Casimir bounds for spins 1/2 on a centred icosahedron

All 13 sites have spin s = 1/2. H = Σ J Sᵢ·Sⱼ over 42 bonds:
J = 4 on 1–13, 2–13, 3–13, 4–13, 5–13, 6–13, 7–13, 8–13, 9–13, 10–13, 11–13, 12–13
J = 3 on the path 1–2–…–12, 1–3, 1–6, 1–10, 1–12, 2–4, 2–9, 2–10, 3–5, 3–6, 4–8, 4–9, 5–7, 5–8, 6–12, 7–11, 7–12, 8–11, 9–11, 10–12
Bound E₀, the lowest of its 8192 energies, by splitting H into solvable pieces.

Bounds are rounded outwards (lower ones down, upper ones up). Gaps, the slack and its shares come from the printed numbers.

If H is a sum of pieces, E₀ is at least the sum of their lowest eigenvalues. S(A) sums the spins on the sites A, so S(A)² = Σ s(s+1) + 2Σ Sᵢ·Sⱼ. Two such spins of sizes a and b, coupled to c (written a ⊗ b → c), have S(A)·S(B) = [c(c+1) − a(a+1) − b(b+1)]/2. Images are under the 120 symmetries generated by (1 2)(4 6)(7 8)(9 12), (3 10)(4 9)(5 11)(6 12) and (2 3)(5 9)(6 10)(7 11).

Minimizing each bond, E₀ ≥ −30×3×(1/2)×(1/2 + 1) − 12×4×(1/2)×(1/2 + 1) = −103.5. That would need S₁₃·S(1…12) = −12×0.75 = −9, below its minimum −3.5.

A star is a site with some of its neighbours. A linear program shares the couplings among stars:
  2.5 S₁₃·S(1…12) ≥ −2.5×(1/2)×(6 + 1) = −8.75
  1.5 S₁·S(2,3,6,10,12,13) ≥ −1.5×(1/2)×(3 + 1) = −3 [12 images]
Pairs in several pieces get their full J: 2×1.5 = 3 on 1–2; 2.5 + 1.5 = 4 on 1–13 (and pairs equivalent by symmetry). So E₀ ≥ −8.75 − 12×3 = −44.75. No weights do better: ⟨Sᵢ·Sⱼ⟩ = −41/120 on 1–2; −7/24 on 1–13 (and images) obeys all such inequalities at this energy. But it makes S(1,2,3,13)² = 3 + 2×(−3×41/120 − 3×7/24) = −0.8, below its minimum 0.

Adding triangles and tetrahedra:
  0.4 S(1,2,3,13)² ≥ 0 [20 images]
  0.35 S(1,2,3)² ≥ 0.35×(1/2)×(3/2) = 0.2625 [20 images]
Pairs in several pieces get their full J: 2×0.8 + 2×0.7 = 3 on 1–2; 5×0.8 = 4 on 1–13 (and pairs equivalent by symmetry). Subtract the squares' s(s+1) terms, 53×0.75 = 39.75. So E₀ ≥ 20×0.2625 − 39.75 = −34.5. Bicliques such as S(1,13)·S(2,3,6,10,12) gain nothing.

S(A)², S(B)² and S(A)·S(B) commute, so mixed pieces are solvable too, bonded or not:
  (46/25) S₁₃·S(1…12) + (1/5) S(1…12)² is least at 1/2 ⊗ 2 → 3/2: (46/25)×(−3/2) + (1/5)×6 = −39/25
  (91/100) S₁·S(2,3,6,10,12,13) + (23/200) S(2,3,6,10,12,13)² is least at 1/2 ⊗ 1 → 1/2: (91/100)×(−1) + (23/200)×2 = −17/25 [12 images]
  −(1/10) S₁·S(4,5,7,9,13) + (3/200) S(4,5,7,9,13)² is least at 1/2 ⊗ 3/2 → 2: −(1/10)×(3/4) + (3/200)×(15/4) = −3/160 [60 images]
  −(1/25) S(1,2,3)·S(5,7,8) + (3/200) S(1,2,3)² + (3/200) S(5,7,8)² is least at 1/2 ⊗ 1/2 → 1: −(1/25)×(1/4) + (3/200)×(3/4) + (3/200)×(3/4) = 1/80 [30 images]
Pairs in several pieces get their full J: 2×91/100 + 2/5 + 2×23/100 + 12×3/100 − 1/25 = 3 on 1–2; 2/5 + 2×23/100 + 6×3/100 − 6×1/25 − 8×1/10 = 0 on 1–4; 2/5 − 10×1/25 = 0 on 1–8; 46/25 + 91/100 + 5×23/100 + 20×3/100 − 5×1/10 = 4 on 1–13 (and pairs equivalent by symmetry). Subtract the squares' s(s+1) terms, (447/25)×(3/4) = 1341/100. So E₀ ≥ −39/25 − 12×17/25 − 60×3/160 + 30×1/80 − 1341/100 = −597/25.

Any state's mean energy bounds E₀ from above. A collinear state with 2, 3, 4, 6, 7, 8, 10, 11 down frustrates 16 bonds and gives −8×1 − 18×0.75 + 12×0.75 + 4×1 = −8.5. In a coupled state Sᵢ acts as gᵢS(A) (projection theorem), with g = 1 at first. Joining A to B adds the energy K times the product S(A)·S(B), where K = Σ J gᵢgⱼ over the bonds between them:
  Align S(1,9) to 1: g = 1/2.
  Align S(3,7) to 1: g = 1/2.
  Align S(4,5,11) to 3/2: g = 1/3, inner bonds 3×0.25 = 0.75.
  S(1,9) with S₂, 1 ⊗ 1/2 → 1/2: product (0.75 − 2 − 0.75)/2 = −1, K = 2×3×(1/2) = 3, energy −3; g scales by (2 − 1)/0.75 = 4/3 and −1/3.
  S(1,2,9) with S₁₂, 1/2 ⊗ 1/2 → 1: product (2 − 0.75 − 0.75)/2 = 0.25, K = 3×(2/3) = 2, energy 0.5; g scales by 1/2 and 1/2.
  S(3,7) with S₆, 1 ⊗ 1/2 → 1/2: product (0.75 − 2 − 0.75)/2 = −1, K = 2×3×(1/2) = 3, energy −3; g scales by (2 − 1)/0.75 = 4/3 and −1/3.
  S(3,6,7) with S₈, 1/2 ⊗ 1/2 → 1: product (2 − 0.75 − 0.75)/2 = 0.25, K = 3×(2/3) = 2, energy 0.5; g scales by 1/2 and 1/2.
  S(1,2,9,12) with S₁₀, 1 ⊗ 1/2 → 1/2: product (0.75 − 2 − 0.75)/2 = −1, K = 2×3×(1/3) + 3×(−1/6) + 3×(1/2) = 3, energy −3; g scales by (2 − 1)/0.75 = 4/3 and −1/3.
  S(3,6,7,8) with S(4,5,11), 1 ⊗ 3/2 → 1/2: product (0.75 − 2 − 3.75)/2 = −2.5, K = 4×3×(1/3)×(1/3) + 3×(−1/6)×(1/3) + 3×3×(1/3)×(1/2) = 8/3, energy −20/3; g scales by (2 − 2.5)/0.75 = −2/3 and 5/3.
  S(1,2,9,10,12) with S(3…8,11), 1/2 ⊗ 1/2 → 1: product (2 − 0.75 − 0.75)/2 = 0.25, K = 1, energy 0.25; g scales by 1/2 and 1/2.
  S(1…12) with S₁₃, 1 ⊗ 1/2 → 1/2: product (0.75 − 2 − 0.75)/2 = −1, K = 2×4×(2/9) + 3×4×(−1/9) + 3×4×(5/18) + 4×(1/18) + 2×4×(−1/6) + 4×(1/3) = 4, energy −4.
So E₀ ≤ 0.75 − 3×3 + 2×0.5 − 20/3 + 0.25 − 4 = −53/3, with S = 1/2.

method | certified E₀ | relative gap to −19.864
42 bonds | ≥ −103.500 | 421%
+ 4767 stars | ≥ −44.750 | 125%
+ 70 triangles and tetrahedra | ≥ −34.500 | 74%
+ 402 bicliques | ≥ −34.500 | 74%
103 pieces as above | ≥ −23.880 | 20%
best mixed pieces found on pairs, ≤ 6 connected sites, stars or bicliques (0.1 s) | ≥ −23.688 | 19%
SDP, ⟨O†O⟩ ≥ 0 for O linear in the spins (4 moments, <0.1 s) | ≥ −33.504 | 69%
SDP, O quadratic (37 moments, 0.1 s) | ≥ −21.595 | 8.7%
collinear | ≤ −8.500 | 57%
coupled | ≤ −17.666 | 11%
diagonalization (blocks ≤ 572, 0.3 s) | −19.865 to −19.864 | 0

Uncertified ⟨Sᵢ·Sⱼ⟩, averaged over images, in one of the degenerate ground states (coupled state in brackets): −0.176 (−0.152) on 1–2, −0.083 (−0.083) on 1–13. The last split's slack, −19.864 + 23.88 = 4.016, divides among its pieces by how far their means in that state (from unrounded correlations) exceed their minima:
piece | mean | minimum | share with images
−0.1 S₁·S(4,5,7,9,13) + 0.015 S(4,5,7,9,13)² | 0.0123 | −3/160 | 46%
0.91 S₁·S(2,3,6,10,12,13) + 0.115 S(2,3,6,10,12,13)² | −0.561 | −0.68 | 36%
−0.04 S(1,2,3)·S(5,7,8) + 0.015 S(1,2,3)² + 0.015 S(5,7,8)² | 0.0326 | 0.0125 | 15%
1.84 S₁₃·S(1…12) + 0.2 S(1…12)² | −1.44 | −1.56 | 3%

Diagonalization finds S = 1/2 for the ground state. It puts other total spins, led by 3/2, above −17.760, so at least 2.104 higher.